Raising a 2-RDM bound without knowing the answer: 7 electrons in 8 orbitals of the radical cation of cis-hex-3-ene-1,5-diyne with its C4–C5 bond stretched to 2.70 Å

C₆H₄⁺, the radical cation of cis-hex-3-ene-1,5-diyne (SMILES C#C/C=C\C#C, with its heavy atoms numbered from the left), with its C4–C5 bond stretched from 1.38 to 2.70 Å. It lies in the xy plane. Bond lengths in Å: C3–C4 1.39; C5–C6 1.22. We keep 7 electrons in 8 localized ROHF/6-31G orbitals of the doublet, and freeze the other 32. Filled in the mean field: 1 = σ(C4–C5), 2 = πz(C5–C6), 3 = π(C5–C6). Half filled: 4 = pz(C1) − pz(C3) − pz(C4). Empty: 5 = σ*(C4–C5), 6 = πz*(C3–C4), 7 = π*(C5–C6), 8 = πz*(C5–C6).

H = Σ h_pq E_pq + ½ Σ (pq|rs)(E_pq E_rs − δ_qr E_ps), where E_pq = a_p†a_q + b_p†b_q, and a and b annihilate up and down electrons. Our bounds are for this finite model, defined by these rounded integrals, with h_pq = h_qp, (pq|rs) = (qp|rs) = (rs|pq) and all others zero. Repulsion integrals under 5 were replaced by their mean field. All energies are in millihartree.
h11 = −2464, h22 = −2595, h33 = −2596, h44 = −1711, h55 = −2411, h66 = −1466, h77 = −2284, h88 = −2284, h13 = 2, h15 = 334, h24 = −24, h26 = −15, h28 = −184, h37 = −183, h46 = −214, h57 = −5, h68 = 13
(11|11) = 450, (11|22) = 286, (11|33) = 286, (11|44) = 276, (11|55) = 462, (11|66) = 298, (11|77) = 296, (11|88) = 296, (22|22) = 479, (22|33) = 440, (22|44) = 138, (22|55) = 318, (22|66) = 140, (22|77) = 449, (22|88) = 485, (33|33) = 479, (33|44) = 138, (33|55) = 317, (33|66) = 140, (33|77) = 485, (33|88) = 449, (44|44) = 358, (44|55) = 281, (44|66) = 386, (44|77) = 139, (44|88) = 139, (55|55) = 503, (55|66) = 308, (55|77) = 330, (55|88) = 331, (66|66) = 479, (66|77) = 141, (66|88) = 141, (77|77) = 514, (77|88) = 473, (88|88) = 514
(12|12) = 13, (13|13) = 13, (14|14) = 11, (15|15) = 180, (16|16) = 12, (17|17) = 19, (18|18) = 19, (23|23) = 19, (25|25) = 14, (27|27) = 14, (28|28) = 144, (35|35) = 14, (37|37) = 144, (38|38) = 14, (45|45) = 10, (46|46) = 111, (56|56) = 12, (57|57) = 21, (58|58) = 21, (78|78) = 20
(11|15) = 6, (11|28) = 79, (11|37) = 79, (11|46) = 77, (22|15) = −113, (22|24) = 11, (22|26) = 7, (22|28) = 7, (22|37) = 6, (22|46) = 18, (33|15) = −113, (33|24) = 10, (33|26) = 6, (33|28) = 6, (33|37) = 7, (33|46) = 17, (44|15) = 91, (44|24) = −8, (44|26) = −5, (44|28) = 21, (44|37) = 21, (44|46) = 29, (44|48) = 5, (55|15) = −16, (55|28) = 95, (55|37) = 95, (55|46) = 81, (66|15) = 107, (66|24) = −8, (66|26) = −5, (66|28) = 23, (66|37) = 23, (66|46) = 8, (66|48) = 6, (77|15) = −122, (77|24) = 10, (77|26) = 6, (77|37) = −5, (77|46) = 18, (88|15) = −122, (88|24) = 12, (88|26) = 7, (88|28) = −5, (88|46) = 18
(12|18) = 14, (12|25) = −13, (12|58) = −15, (13|17) = 14, (13|35) = −13, (13|57) = −15, (14|16) = 11, (14|45) = 10, (14|56) = 10, (15|24) = −7, (15|26) = −6, (15|28) = −47, (15|37) = −47, (15|46) = 46, (16|45) = 10, (16|56) = 11, (17|35) = −14, (17|57) = −19, (18|25) = −14, (18|58) = −20, (23|78) = 18, (25|58) = 16, (27|38) = 14, (28|37) = 115, (28|46) = 6, (28|48) = 5, (35|57) = 16, (37|46) = 6, (45|56) = 10

We want a good lower bound on the energy E of the lowest doublet, and will compare with a trial state only at the end. The variational 2-RDM (two-electron reduced density matrix) lower bound, or bootstrap, is a semidefinite program. Its unknowns are the one- and two-body moments (expectation values), and it minimizes ⟨H⟩ under conditions that the true state meets. The moments that it finds, the minimizer, need not be those of any state. They can be taken real, and averaged over spin rotations and the changes of orbitals' signs that leave H unchanged. For an open shell, averaging over rotations makes the program smaller but the bound weaker. We start with the sum rules ⟨N⟩ = 7, ⟨E_pq N⟩ = 7⟨E_pq⟩ and ⟨S²⟩ = ¾, and with ⟨O†O⟩ ≥ 0 for every O that removes two electrons (the P condition), adds two (Q) or moves one (G). At each step we try further conditions, going on to larger ones, up to a limit, if none gains much. We shortlist them by their results, and from that list keep the cheapest that gains at least three quarters as much as the best.

For orbital 1, say, α1 = a1†a1, β1 = b1†b1, α1′ = 1 − α1, n1 = E11, m1 = 2 − n1, q1 = n1 − 1, S1 is its spin, and z1, s1 and d1 project on zero, single and double occupation. Numbers are computed in floating point unless they are called proved. Proved bounds are rounded outwards. Unproved energies and gains can be off by 1 in their last digit, as we round them so that they add up. Working uses the printed numbers, an expectation value given without working uses the unrounded moments, and a 0 may be a small number rounded.

Step 1. P, Q and G give −10746.752. We show a few of the moments, rounded, in units of 10⁻⁴.
moment | meaning | minimizer
n5 | electrons in σ*(C4–C5) | 3515
m1 | holes in σ(C4–C5) | 2824
m2 | holes in πz(C5–C6) | 1949
m1n5 | holes in σ(C4–C5) times electrons in σ*(C4–C5) | 5475
m3n7 | holes in π(C5–C6) times electrons in π*(C5–C6) | 1750
m2n8 | holes in πz(C5–C6) times electrons in πz*(C5–C6) | 1737
S2·S4 | spin correlation of πz(C5–C6) and orbital 4 | −847
S3·S4 | spin correlation of π(C5–C6) and orbital 4 | 285
S5·S7 | spin correlation of σ*(C4–C5) and π*(C5–C6) | −162
E51² | a pair from σ(C4–C5) to σ*(C4–C5) | −6106
E73² | a pair from π(C5–C6) to π*(C5–C6) | −3278
E82² | a pair from πz(C5–C6) to πz*(C5–C6) | −3236

Erdahl's T1 condition is ⟨O†O + OO†⟩ ≥ 0 for any sum O of products of three annihilators. The three-body terms cancel. T2 is like T1, but for products of a creator followed by two annihilators. The negative eigenvalues of the whole T1 matrix, over spin orbitals, add up to −10903 in those units, with most weight on products of the orbitals 157 (10%), 158 (9%), 145 (9%) and 238 (7%). Those of T2 add up to −29182, led by 1†15 (7%), 2†15 (5%), 1†14 (4%) and 3†15 (4%).

To find the numbered tests, we scan thousands of simple inequalities at the minimizer, and pick a few that it breaks, favouring short ones with a large estimated gain.

(1) X = α2′ + β2′ + α3′ − β7 − β8 takes integer values, so X(X − 1) ≥ 0.
⟨½X(X − 1)⟩ = ⟨β7 + β8 + α2′β2′ + α2′α3′ + β2′α3′ − α2′β7 − β2′β7 − α2′β8 − β2′β8 − α3′β7 − α3′β8 + β7β8⟩ = 479 + 473 + 287 + 34 + 125 − 164 − 95 − 399 − 470 − 400 − 168 + 67 = −231, which is impossible.

(2) X = q4 + n5 + n6 − m1, the electrons in σ(C4–C5), orbital 4, σ*(C4–C5) and πz*(C3–C4) less 3, takes integer values, so X² ≥ X.
⟨X⟩ = ⟨q4 + n5 + n6 − m1⟩ = 825 + 3515 + 192 − 2824 = 1708
⟨X²⟩ = ⟨1 + m1 + n5 + n6 + 2 z1 − s4 + 2 d5 + 2 d6 − 2 m1q4 − 2 m1n5 − 2 m1n6 + 2 q4n5 + 2 q4n6 + 2 n5n6⟩ = 10000 + 2824 + 3515 + 192 + 2(1326) − 9144 + 2(1154) + 2(65) − 2(147) − 2(5475) − 2(261) + 2(−139) + 2(−164) + 2(199) = 503
⟨½X(X − 1)⟩ = ½(503) − ½(1708) = −602.5, which is impossible.

T2′ extends T2 by letting each of its two squares add its own single annihilators, on any of the same orbitals, to O. Braces limit O to some orbitals. Three sets in braces give the orbitals for each of O's three factors. Doublet or quartet limits O to that spin. We can ask that a few orbitals have a positive reduced density matrix, with only the electron numbers and spins that the other orbitals can complete. Its higher moments are new unknowns, shared with any other condition on those orbitals. A triangle inequality says that the probabilities of an occupation pattern on three spin orbitals and of its opposite have a nonnegative sum.
A condition's cost is its number of Lagrange multipliers: one for an equation or inequality, and r(r + 1)/2 for each spin block with r rows, which makes 6304 for P, Q and G. Its least eigenvalue is that of its matrix at the current minimizer, in the moments' units, with a row for each distinct product of operators. Its gain is the rise in the bound when we add it and solve again. A density matrix has a row for each allowed state. Higher moments are chosen to make the least eigenvalue as large as possible, even where kept conditions share them.
To search for good orbitals for a type of condition, we estimate the gains of many choices, solve with up to three of the most promising, and list the best. Other candidates may just take the orbitals of a numbered test. In all we solve with 14 conditions, and list 10.
condition | cost | least eigenvalue | gain
(2) alone | 1 | – | 3.983
(1) alone | 1 | – | 1.391
T1 on {2,3}{2,3}{7,8} | 39 | −167 | 4.906
density matrix of {1,4,5} | 105 | −40 | 2.585
quartet T1 on {1,2,3,5,7,8} | 210 | −142 | 0.888
T2′ on {7,8}†{2,3}{7,8} | 336 | −129 | 2.245
T2 on {1,4,5} | 423 | −474 | 1.115
density matrix of {1,4,5,6} | 944 | −11 | 9.051
density matrix of {2,3,7,8} | 944 | −3.0 | 9.573
all triangle inequalities | 1120 | −171 | 2.703
We keep the density matrix of {2,3,7,8}, and the bound rises to −10737.179.

Step 2. The unit is now 10⁻³. From here on we mostly pick moments that have changed a lot, or that a test below depends on.
moment | meaning | last minimizer | minimizer
m3 | holes in π(C5–C6) | 166 | 112
n5 | electrons in σ*(C4–C5) | 352 | 283
S1·S4 | spin correlation of σ(C4–C5) and orbital 4 | 7 | 14
S2·S4 | spin correlation of πz(C5–C6) and orbital 4 | −85 | −38
E81E52 | electrons from σ(C4–C5) to πz*(C5–C6) and from πz(C5–C6) to σ*(C4–C5) | 186 | 126

The negative eigenvalues of T1 add up to −745, led by 145 (12%), 248 (8%), 158 (6%) and 157 (6%). Those of T2 add up to −2741, led by 1†15 (6%), 1†14 (4%), 5†15 (4%) and 4†15 (4%).

(3) This tests the amplitude for moving an electron from σ(C4–C5) to σ*(C4–C5) with the T2 operators u = a4†a1a5, v = b4†a1b1 and w = b4†a5b5, writing (u,v) for ⟨u†v + vu†⟩.
(u,u) = ⟨α1α4′α5 + α1′α4α5′⟩ = ⟨α5 + α1′α4 − α1′α5 − α4α5⟩ = 142 + 70 − 137 − 80 = −5, which is already impossible
(v,v) = ⟨α1β1β4′ + α1′β1′β4⟩ = ⟨1 − α1′ − β1′ − β4 + α1′β1′ + α1′β4 + β1′β4⟩ = 1000 − 139 − 139 − 527 + 132 + 80 + 70 = 477
(w,w) = ⟨β4′α5β5 + β4α5′β5′⟩ = ⟨β4 − β4α5 − β4β5 + α5β5⟩ = 527 − 76 − 80 + 120 = 491
(u,v) = ⟨a5†b4†b1a4⟩ = −92
(u,w) = ⟨−a4†b5†b4a1⟩ = 92
(v,w) = ⟨a5†b5†b1a1⟩ = −309
For O = 8u + v − w, (O,O) = 64(−5) + 477 + 491 + 16(−92) − 16(92) − 2(−309) = −1678, which is impossible.

(4) The spin of orbital 4 can couple to σ(C4–C5) only while that holds one electron, and S1·S4 is −¾ in a singlet and ¼ in a triplet. So S1·S4 ≤ ¼ s1.
⟨¼ s1 − S1·S4⟩ = ¼(14) − 14 = −10.5, which is impossible.

(5) W = S1·S5 − S1·S4 vanishes unless σ(C4–C5) has an unpaired electron. If only orbital 5 has one too, W ≥ −¾, and if only 4 has, W ≥ −¼. If both have, W is 0 in the quartet and ±½√3 in the doublets. So, rounding down, W ≥ −⅞ s1.
⟨⅞ s1 + S1·S5 − S1·S4⟩ = ⅞(14) + (−15) − 14 = −16.75, which is impossible.

We solve with 25 conditions, and list 12. From a long list like this one we also drop some at random, but never the best of all.
condition | cost | least eigenvalue | gain
(5) alone | 1 | – | 0.091
(3) alone | 1 | – | 1.183
(4) alone | 1 | – | 0.083
T2 on {4}†{1,5}{1,5} | 11 | −42 | 1.234
density matrix of {1,4} | 15 | −5.3 | 0.083
(5) for every choice of orbitals | 336 | – | 0.124
T2 on {1,4,5} | 423 | −56 | 1.393
density matrix of {1,4,5,6} | 944 | −1.1 | 3.840
T1 on {1,2,4,5,6,8} | 2695 | −41 | 3.868
T1 on {1,2,3,4}{1,2,4,5,8}{1,4,5,7,8} | 4966 | −41 | 4.696
T1 on {1,2,4,5,6,7,8} | 6958 | −42 | 4.222
quartet T2 on {1,2,3,4,5,7,8} | 10878 | −37 | 4.942
We keep the density matrix of {1,4,5,6}, and the bound rises to −10733.339.

Step 3.
moment | meaning | last minimizer | minimizer
q4 | excess electrons in orbital 4 | 54 | 12
S1·S4 | spin correlation of σ(C4–C5) and orbital 4 | 14 | −12
S4·S7 | spin correlation of orbital 4 and π*(C5–C6) | 4 | 17
S7·S8 | spin correlation of π*(C5–C6) and πz*(C5–C6) | −13 | −14
E82² | a pair from πz(C5–C6) to πz*(C5–C6) | −297 | −307

The negative eigenvalues of T1 add up to −567, led by 248 (9%), 347 (8%), 258 (6%) and 158 (6%). Those of T2 add up to −2247, led by 1†15 (4%), 5†15 (3%), 2†15 (2%) and 2†24 (2%).

(6) The spin of orbital 4 can couple to π*(C5–C6) only while that holds one electron. So S4·S7 ≤ ¼ s7.
⟨¼ s7 − S4·S7⟩ = ¼(34) − 17 = −8.5, which is impossible.

(7) This tests the amplitude for moving two electrons from π(C5–C6) and σ*(C4–C5) to σ(C4–C5) and π*(C5–C6) with the T2 operators u = b7†a3a7, v = b8†a3a8 and w = b5†a1a7.
(u,u) = ⟨α3α7β7′ + α3′α7′β7⟩ = ⟨α7 − α3′α7 + α3′β7 − α7β7⟩ = 45 − 42 + 31 − 28 = 6
(v,v) = ⟨α3α8β8′ + α3′α8′β8⟩ = ⟨α8 − α3′α8 + α3′β8 − α8β8⟩ = 46 − 9 + 12 − 29 = 20
(w,w) = ⟨α1β5′α7 + α1′β5α7′⟩ = ⟨α7 + α1′β5 − α1′α7 − β5α7⟩ = 45 + 124 − 16 − 16 = 137
(u,v) = ⟨−a7†b8†b7a8⟩ = −9
(u,w) = ⟨−a1†b7†b5a3⟩ = −32
(v,w) = 0
For O = 5u + 2v + w, (O,O) = 25(6) + 4(20) + 137 + 20(−9) + 10(−32) + 4(0) = −133, which is impossible.

condition | cost | least eigenvalue | gain
(7) alone | 1 | – | 0.308
(7) with any coefficients | 6 | −4.4 | 0.312
density matrix of {4,7} | 15 | −4.4 | 0.025
(6) for every choice of orbitals | 56 | – | 0.047
quartet T1 | 1596 | −12 | 0.613
T2 on {1,2,4,5,8} | 9150 | −20 | 2.112
quartet T2 on {1,2,3,4,5,7,8} | 10878 | −19 | 4.347
We keep quartet T2 on {1,2,3,4,5,7,8}, and the bound rises to −10728.992.

Step 4. The unit is now 10⁻⁴.
moment | meaning | last minimizer | minimizer
S1·S8 | spin correlation of σ(C4–C5) and πz*(C5–C6) | 90 | 10
S3·S4 | spin correlation of π(C5–C6) and orbital 4 | 170 | 49
S4·S7 | spin correlation of orbital 4 and π*(C5–C6) | 174 | −104
E32E87 | electrons from πz(C5–C6) to π(C5–C6) and from π*(C5–C6) to πz*(C5–C6) | −984 | −924
E71E53 | electrons from σ(C4–C5) to π*(C5–C6) and from π(C5–C6) to σ*(C4–C5) | 1310 | 1236

The negative eigenvalues of T1 add up to −2154, led by 248 (9%), 145 (5%), 237 (5%) and 347 (5%). Those of T2 add up to −6353, led by 5†15 (3%), 1†15 (3%), 5†28 (2%) and 2†15 (2%).

condition | cost | least eigenvalue | gain
quartet T1 | 1596 | −46 | 0.147
quartet T2 on {2,5,6,7,8}†{2,4,5,6,7,8}{3,4,5,6,7,8} | 5565 | −20 | 0.012
T2 on {1,2,4,5,8} | 9150 | −90 | 0.505
all of T1 | 15792 | −91 | 2.185
T2′ on {1,2,3,5,7,8}†{1,2,3,5,7,8}{2,3,5,6,7,8} | 51957 | −120 | 2.921
We keep T2′ on {1,2,3,5,7,8}†{1,2,3,5,7,8}{2,3,5,6,7,8}, and the bound rises to −10726.071.

Step 5.
moment | meaning | last minimizer | minimizer
m1m3 | holes in σ(C4–C5) times holes in π(C5–C6) | 587 | 259
S2·S4 | spin correlation of πz(C5–C6) and orbital 4 | −217 | −128
S4·S7 | spin correlation of orbital 4 and π*(C5–C6) | −104 | 22
E51² | a pair from σ(C4–C5) to σ*(C4–C5) | −5934 | −6026
E73E15 | electrons from π(C5–C6) to π*(C5–C6) and from σ*(C4–C5) to σ(C4–C5) | −638 | −497

The negative eigenvalues of T1 add up to −987, led by 347 (16%), 248 (10%), 348 (7%) and 445 (6%). Those of T2 add up to −3019, led by 5†15 (5%), 1†15 (5%), 4†37 (5%) and 3†34 (3%).

condition | cost | least eigenvalue | gain
quartet T2 on {1,2,4,5,6,7,8} | 10878 | −8.6 | 0.028
all of T1 | 15792 | −103 | 0.799
T2 on {1,2,4,5,6,8} | 27531 | −87 | 0.473
T2′ on {1,2,3,4,5,6,7,8}†{1,4,8}{1,2,3,4,5,7,8} | 46600 | −121 | 1.300
We keep T2′ on {1,2,3,4,5,6,7,8}†{1,4,8}{1,2,3,4,5,7,8}, and the bound rises to −10724.771.

We stop here, as the conditions' gains have become small next to their total so far.

How much is still missing? The bound has risen by 21.981, while the sum of T2's negative eigenvalues, in units of 10⁻⁴, has gone from −29182 to −394. But that sum can't see what T2 itself misses, so a small one doesn't mean a small gap. To know, we need an upper bound.
A configuration lists the number of electrons in each orbital. The upper bound comes from a trial state, here the lowest doublet eigenvector, at −10721.107. Its main configurations, with their weights rounded down, are 22210000 78.5%, 02212000 10.2%, 21110011 2.0%, 12211000 1.9%, 20210002 1.7%, 22010020 1.7%. So the gap was 25.645 and is now 3.664, with 86% of it closed.

These five additions cost 111323. Leaving out each addition in turn would lose 0.170, 0.962, 0.000, 2.803 and 1.300. So quartet T2 on {1,2,3,4,5,7,8} could now be dropped. For comparison, P, Q and G would leave 12.760 with all of T1 at a cost of 15792, or 4.490 with all of T2′ at a cost of 164856.

For the member of the multiplet with Sz = S, which S₊ annihilates, instead of the average over rotations, P, Q and G alone would cost 18200 and leave an energy gap of 21.523.

For the conditions that we kept, the Lagrange multipliers write H as a constant plus terms with nonnegative expectation values (a sum-of-squares certificate, too long to print). Rounding them and the trial state, checking in exact arithmetic and rounding the result outwards proves −10724.772 ≤ E ≤ −10721.107.
Evaluating the certificate in the trial state shows where the remaining gap is, rounded so as to add up: 0.272 in P, 0.249 in Q, 0.955 in G, 0.180 in the density matrix of {2,3,7,8}, 0.234 in the density matrix of {1,4,5,6}, 0.009 in quartet T2 on {1,2,3,4,5,7,8}, 0.797 in T2′ on {1,2,3,5,7,8}†{1,2,3,5,7,8}{2,3,5,6,7,8} and 0.968 in T2′ on {1,2,3,4,5,6,7,8}†{1,4,8}{1,2,3,4,5,7,8}.